Certified correlations of a spin-½ Heisenberg strip with three sites, one square and two pentagons per cell

Each cell n ∈ ℤ has spins aₙ, bₙ and cₙ of length ½ (ħ = 1), and

H = Σₙ [−aₙ·bₙ − bₙ·cₙ − aₙ·bₙ₊₁ − bₙ·cₙ₊₁ + cₙ·aₙ₊₁].

Bound the mean of O = cₙ·aₙ₊₁, averaged over n, in every ground state, and then other correlations.

Bounds, including those on probabilities, are rounded outwards (lower ones down, upper ones up). Widths and probabilities come from the printed bounds.

The spectrum of O runs from −0.75 to 0.25. A matrix-product state of bond dimension χ = 48 has energy at most U = −1.2509 per cell. A ground state of H is a trial state for H + tΣₙO, so if that operator's energy is at least L(t), then t⟨O⟩ ≥ L(t) − U.

For t = 2, that operator is the sum of the translates of

K = −0.77 a₂·b₂ − 0.23 a₃·b₃ − 0.23 b₁·c₁ − 0.77 b₂·c₂ − a₂·b₃ − b₁·c₂ + 1.5 c₁·a₂ + 1.5 c₂·a₃.

The sectors of K begin at −2.59304 for total spin ½, −2.591 for 3/2, −1.418 for 5/2 and −0.25 for 7/2. So ⟨O⟩ ≥ (−2.594 + 1.2509)/2 ≥ −0.672.

For t = −0.5, take

K = −0.6 a₂·b₂ − 0.4 a₃·b₃ − 0.4 b₁·c₁ − 0.6 b₂·c₂ − a₂·b₃ − b₁·c₂ + 0.25 c₁·a₂ + 0.25 c₂·a₃.

The sectors of K begin at −1.034 for total spin ½, −1.056 for 3/2, −0.981 for 5/2 and −0.875 for 7/2. So ⟨O⟩ ≤ (−1.056 + 1.2509)/(−0.5) ≤ −0.389.

Averaged over translations, any state's density matrix on the consecutive sites a₁, b₁, c₁, a₂, b₂, c₂, a₃, b₃, c₃, a₄, b₄ (written a₁…b₄) has equal marginals on its first and last eight spins. Minimizing the energy over all such matrices, at round values of t picked with hindsight from the optimization below, gives:

t | L(t) | ⟨O⟩
−1 | −1.001 | ≤ −0.249
−0.5 | −1.031 | ≤ −0.439
−0.2 | −1.1814 | ≤ −0.347
0.5 | −1.587 | ≥ −0.673
1 | −1.901 | ≥ −0.651
2 | −2.571 | ≥ −0.661

With t optimized for each side, and shown rounded, the interval closes as follows. Each row rests on separate certificates, which are not printed. At infinite t, H drops out, which leaves a bound on O alone, such as an end of its spectrum. Any |t| of 100 or more is also shown as infinite. Widths are fractions of the operator's spectral range.

best cluster tried of each length, by L(0) | L(0) | best t (lower, upper) | ⟨O⟩ | width | time
a₁…c₂ | −1.432 | ∞, −0.80 | −0.75 to −0.376 | 37% | 0.09 s
b₁…b₃ | −1.311 | 1.58, −0.726 | −0.669 to −0.404 | 27% | 0.1 s
a₁…b₃ | −1.305 | 1.44, −0.657 | −0.666 to −0.408 | 26% | 0.2 s
b₁…a₄ | −1.301 | 1.3, −0.606 | −0.663 to −0.424 | 24% | 0.3 s
a₁…a₄ | −1.296 | 1.22, −0.563 | −0.660 to −0.432 | 23% | 0.8 s
a₁…b₄ | −1.292 | 1.08, −0.536 | −0.650 to −0.440 | 21% | 3 s

Without any U, a₁…b₄ allows −0.75 to 0.25; with U = −0.957 (χ = 1), −0.742 to −0.012; with U = −1.142 (χ = 2), −0.709 to −0.264; with U = −1.207 (χ = 4), −0.682 to −0.366; with U = −1.226 (χ = 8), −0.670 to −0.397.

The same method bounds other means. The last two columns, from the density matrix that gives L(0) and from the trial state, are uncertified.

operator | spectral range | proved on a₁…b₄ | width | at L(0) | trial state
aₙ·bₙ | 1 | 0.067 to 0.207 | 14% | 0.147 | 0.149
aₙ·bₙ₊₁ | 1 | 0.134 to 0.246 | 11% | 0.217 | 0.200
cₙ·aₙ₊₁ | 1 | −0.650 to −0.440 | 21% | −0.564 | −0.553
aₙ·cₙ | 1 | −0.145 to 0.060 | 21% | −0.038 | −0.037
bₙ·aₙ₊₁ | 1 | −0.289 to −0.026 | 26% | −0.137 | −0.135
aₙ·aₙ₊₁ | 1 | −0.033 to 0.134 | 17% | 0.074 | 0.070
bₙ·bₙ₊₁ | 1 | −0.020 to 0.161 | 18% | 0.111 | 0.105
cₙ·aₙ₊₂ | 1 | −0.250 to 0.031 | 28% | −0.124 | −0.108
aₙ·cₙ₊₁ | 1 | 0.014 to 0.221 | 21% | 0.131 | 0.121

These averages over n have consequences. The spins cₙ and aₙ₊₁ are entangled for at least some n, as −0.44 < −0.25, the limit for separable states, and form a singlet with mean probability 69.0 to 90.0%. The signs of ⟨aₙ·cₙ⟩, ⟨aₙ·aₙ₊₁⟩, ⟨bₙ·bₙ₊₁⟩ and ⟨cₙ·aₙ₊₂⟩ stay open.